Free energy of a lattice gas with plaquette interactions

Each site of the infinite square lattice is empty (0) or occupied (1). Every 2×2 block has Boltzmann weight 1 with no particle or three particles; 2 with one particle, just an adjacent pair or just a diagonal pair; and is otherwise forbidden. Bound κ = lim Z^(1/N), where Z sums these weights on a rectangle of N sites with free boundaries. The free energy per site is −kT ln κ.

Bounds are rounded outwards (lower ones down, upper ones up). Gaps and percentages come from the printed numbers.

Let λₙ and μₙ be the growth factors of Z per row on an open strip and on a cylinder, with rows of n sites. Building Z column by column instead uses a matrix S that is symmetric, because the weights are mirror symmetric. Rayleigh's principle for S, with half of a strip as trial vector, gives κ^(n−m) ≥ λₙ/λₘ for odd m < n, and tr Sⁿ gives κⁿ ≤ μₙ for even n (Calkin–Wilf).

Each growth factor is the top eigenvalue of a transfer matrix T. Rows equivalent under spatial symmetry form one class, as do those joined by a slash, which continue alike. Entry (i, j) sums the weights of all rows of class j that can follow one of class i. Rows that are forbidden, or that nothing can follow, are left out.

Strip of 1, on 0, 1: T = [1 1; 1 1], so λ₁ = 2.
Strip of 2, on 00, 01, 11: T = [1 4 2; 2 4 1; 2 2 0] has the characteristic factor x³ − 5x² − 10x + 2, so λ₂ ≈ 6.4927.
Cylinder of 2, joined both ways round, on 00, 01, 11: T = [1 8 4; 4 8 1; 4 2 0] has the characteristic factor x³ − 9x² − 42x + 66, so μ₂ ≈ 12.034.
Strip of 3, on 000, 001, 010/101, 011, 111: T = [1 4 8 8 4; 2 6 8 6 2; 4 8 8 4 1; 4 6 4 1 0; 4 4 2 0 0] maps (52, 54, 59, 37, 25) to (1136, 1172, 1285, 805, 542), so 542/25 ≤ λ₃ ≤ 1136/52. Numerically, λ₃ ≈ 21.759.
Cylinder of 3, on 000, 001, 011, 111: T = [1 12 24 8; 4 20 16 2; 8 16 4 0; 8 6 0 0] maps (10, 11, 8, 4) to (366, 396, 288, 146), so 396/11 ≤ μ₃ ≤ 366/10. Numerically, μ₃ ≈ 36.103.
Strip of 4, on 0000, 0001, 0010, 0011, 0101, 0110, 0111, 1001, 1011, 1111: T = [1 4 8 8 16 8 16 4 16 8; 2 6 12 10 16 8 12 4 12 4; 4 12 12 10 16 4 6 8 12 2; 4 10 10 8 8 2 2 4 4 0; 8 16 16 8 16 4 4 8 8 1; 8 16 8 4 8 0 0 8 4 0; 8 12 6 2 4 0 0 4 1 0; 4 8 16 8 16 8 8 4 8 2; 8 12 12 4 8 2 1 4 2 0; 8 8 4 0 2 0 0 2 0 0] maps (46, 47, 51, 32, 55, 36, 24, 48, 34, 16) to (3314, 3426, 3672, 2308, 3984, 2616, 1748, 3488, 2468, 1154), so 3672/51 ≤ λ₄ ≤ 3426/47. Numerically, λ₄ ≈ 72.432.
Cylinder of 4, on 0000, 0001, 0011, 0101, 0111, 1111: T = [1 16 32 32 64 16; 4 36 40 32 36 4; 8 40 24 16 8 0; 16 64 32 32 16 1; 16 36 8 8 1 0; 16 16 0 2 0 0] maps (21, 23, 16, 27, 12, 6) to (2629, 2872, 2000, 3382, 1520, 758), so 2872/23 ≤ μ₄ ≤ 1520/12. Numerically, μ₄ ≈ 125.21.

Each eigenvalue lies between a Rayleigh quotient and the largest ratio (Tv)ᵢ/vᵢ of a positive vector (Collatz–Wielandt), and what follows uses those enclosures unrounded, or the exact values. The table skips some odd n, takes the best m, and gives the least gap so far in ln κ over the estimated entropy, Δ ≈ 0.604 per site.
n | m | κ ≥ | κ ≤ | gap/Δ | time
2 | 1 | 3.2463 | 3.4691 | 11% | <0.01 s
3 | 1 | 3.2984 | – | 8.4% | <0.01 s
4 | 3 | 3.3287 | 3.3452 | 0.82% | <0.01 s
5 | 3 | 3.3342 | – | 0.55% | <0.01 s
6 | 5 | 3.3354 | 3.3375 | 0.10% | <0.01 s
8 | 7 | 3.33650 | 3.33679 | 0.014% | <0.01 s
10 | 9 | 3.336672 | 3.336715 | 0.0021% | <0.01 s
12 | 11 | 3.3366994 | 3.3367061 | 0.00033% | 0.04 s
14 | 13 | 3.3367039 | 3.3367050 | 5.5×10⁻⁵% | 0.2 s
16 | 15 | 3.33670464 | 3.33670481 | 8.4×10⁻⁶% | 0.9 s

Parity matters here: λ₃/λ₂ = 3.351 exceeds κ and μ₃^(1/3) = 3.305 is below κ. In ln κ, the row n = 4 lies 0.40% of Δ below the best lower bound and 0.42% above the best upper one, whereas the naive λ₄^(1/4) = 2.917 lies 22% below the lower.

Altogether 1.204983685 ≤ ln κ ≤ 1.204983737. Averaging each interaction independently, like Pauling, gives κ ≈ 2 × 25/16 = 3.1250, whose logarithm lies 11% of Δ below the lower bound.